²⁹Al in the d5/2–s1/2–d3/2 shell model with a surface delta force

²⁹Al is modelled as five protons and eight neutrons outside an inert ¹⁶O core, in the finite basis of the orbits 0d5/2, 1s1/2 and 0d3/2 at ε = 0, 0.9 and 5.1 MeV. They interact only through the surface delta force −4πA δ(Ω₁₂), with all radial integrals set to 1 and A = 0.8 MeV for pairs of isospin 0 and 0.7 MeV for isospin 1. Bound the ground-state energy E, the lowest of 44,133 levels.

After allowing for any numerical error, bounds are rounded outwards (lower ones down, upper ones up). Gaps come from the printed numbers, and each set of other percentages is rounded to sum to 100%, counting any unlisted rest.

Diagonal elements of the interaction V, in MeV:
d5/2–d5/2, J = 0…5: −2.10, −1.30, −0.48, −0.73, −0.20, −1.14
d5/2–s1/2, J = 2, 3: −0.64, −1.60 (T = 0) and −0.84, 0 (T = 1)
d5/2–d3/2, J = 1…4: −2.88, −1.14, −0.59, −1.14 (T = 0) and 0, −0.24, 0, −0.80 (T = 1)
s1/2–s1/2, J = 0, 1: −0.70, −0.80
s1/2–d3/2, J = 1, 2: −1.60, −0.96 (T = 0) and 0, −0.56 (T = 1)
d3/2–d3/2, J = 0…3: −1.40, −0.96, −0.28, −0.96
Between J = 0 pairs in d5/2, s1/2, d3/2, V ≈ [−2.10, −1.21, −1.71; −1.21, −0.70, −0.99; −1.71, −0.99, −1.40].

Average over all determinants of protons (d5/2)⁵, neutrons (d5/2)⁶ (s1/2)². Pair counts times means of the unrounded V, isospin 0 then 1, are 17.5·(−1.02857) + 37.5·(−0.42000) for d5/2–d5/2, 5·(−1.20000) + 17·(−0.35000) for d5/2–s1/2 and 1·(−0.70000) for s1/2–s1/2. With Σε = 1.8, this centroid gives E ≤ −44.59.

H is the sum over 78 pairs of V + (ε₁ + ε₂)/12, whose lowest eigenvalues, with their (J, T), are at least −4.503 (1, 0), −3.926 (0, 1), −2.636 (3, 0) and −2.384 (2, 0). So E ≥ 78·(−4.503) ≥ −351.24. By Sasaki's bound one pair state holds at most (13 − 1)/2 = 6 pairs, so filling the multiplets gives E ≥ 18·(−4.503) + 18·(−3.926) + 42·(−2.636) ≥ −262.44.

Minimizing ⟨H⟩ over two-body density matrices that obey necessary conditions gives a lower bound. Coupled to good angular momentum, the matrix has 63 entries, with ⟨T²⟩ ≥ 15/4. D, Q and G require ⟨O†O⟩ ≥ 0 for O = aa, a†a† and a†a, and T1 and T2 require ⟨O†O + OO†⟩ ≥ 0 for a†a†a† and a†a†a, in blocks labelled by the rank and isospin of O. Where a row's optimum clearly violates a block not yet imposed, one is named. The last row gives up isospin averaging, to fix exactly Z = 5 valence protons.
conditions | blocks, largest size | E ≥ | gap | violated eigenvalue | time
D | 10, 5 | −319.15 | 6029% | G(2, 0): −6.1 | 40 ms
DQ | 20, 5 | −231.43 | 4071% | G(1, 0): −4.2 | 70 ms
DG | 22, 8 | −58.39 | 208% | Q(3, 0): −0.19 | 90 ms
DQG | 32, 8 | −57.59 | 190% | T2(3/2, 1/2): −0.19 | 0.1 s
+T1 | 45, 22 | −56.80 | 173% | T2(3/2, 1/2): −0.12 | 0.3 s
+T2 | 60, 66 | −54.00 | 110% | – | 1 s
+sharp Z | 64, 130 | −51.71 | 59% | – | 18 s
From above, Hartree–Fock (0.3 s) gives −45.71 and diagonalization (44,133 states, 9 s) gives −49.07. So −51.71 ≤ E ≤ −49.07 MeV, with the lower bound from the +sharp Z row, whose own certificate isn't printed. Gaps to that upper bound are shares of 4.48 MeV, the trial state's gain below the centroid.

In the trial state, the DQG certificate's squares make up its gap of 8.52 MeV (G 94%, Q 5%, D 1%). Of its 12 G blocks, these matter most. Listed, from unrounded values, are the lowest eigenvalue at the DQ optimum, the MeV lost if the block is dropped, its squares' value in the trial state, and the main transitions in its leading square.
block | eigenvalue | loss | value | transitions
(1, 0) | −4.17 | 9.5 | 0.49 | 42% d3/2→d3/2, 31% d3/2→d5/2, 20% d5/2→d5/2
(2, 1) | −1.09 | 5.8 | 1.41 | 27% d3/2→s1/2, 26% s1/2→d5/2, 26% d3/2→d5/2
(1, 1) | −1.13 | 5.1 | 1.97 | 52% d3/2→d5/2, 22% d5/2→d5/2, 10% d5/2→d3/2
(3, 0) | −4.14 | 3.3 | 1.19 | 30% s1/2→d5/2, 26% d5/2→s1/2, 21% d3/2→d5/2
(2, 0) | −4.14 | 2.1 | 0.87 | 48% d3/2→d5/2, 25% d3/2→s1/2, 11% s1/2→d3/2
(3, 1) | −1.18 | 0.66 | 1.92 | 28% d5/2→d5/2, 26% s1/2→d5/2, 20% d3/2→d5/2
(4, 0) | −2.38 | 0.11 | 0.13 | 80% d3/2→d5/2, 20% d5/2→d3/2

The orbits' occupations (uncertified), and the number of pairs in the fullest J = 0 isotriplet, with I the total spin:
optimum | d5/2 | s1/2 | d3/2 | pairs | ⟨I²⟩
DQ | 6.84 | 2.16 | 4.00 | 39.23 | −521.7
DQG | 8.19 | 2.57 | 2.23 | 2.89 | 0.01
+T1 | 8.25 | 2.55 | 2.20 | 3.22 | 0.1
+T2 | 8.88 | 2.61 | 1.50 | 2.69 | 2.0
Hartree–Fock | 9.84 | 2.69 | 0.47 | 2.09 | 12.3
diagonalization | 9.44 | 2.61 | 0.95 | 2.69 | 0.8

With ⟨H⟩ ≤ −49.07 added, the last rung proves that the lowest state has, on average, 7.47 to 10.67 nucleons in d5/2, 1.11 to 3.80 in s1/2 and 0.11 to 2.85 in d3/2. So d5/2 holds at least 0.33 fewer than the 11 of simple filling.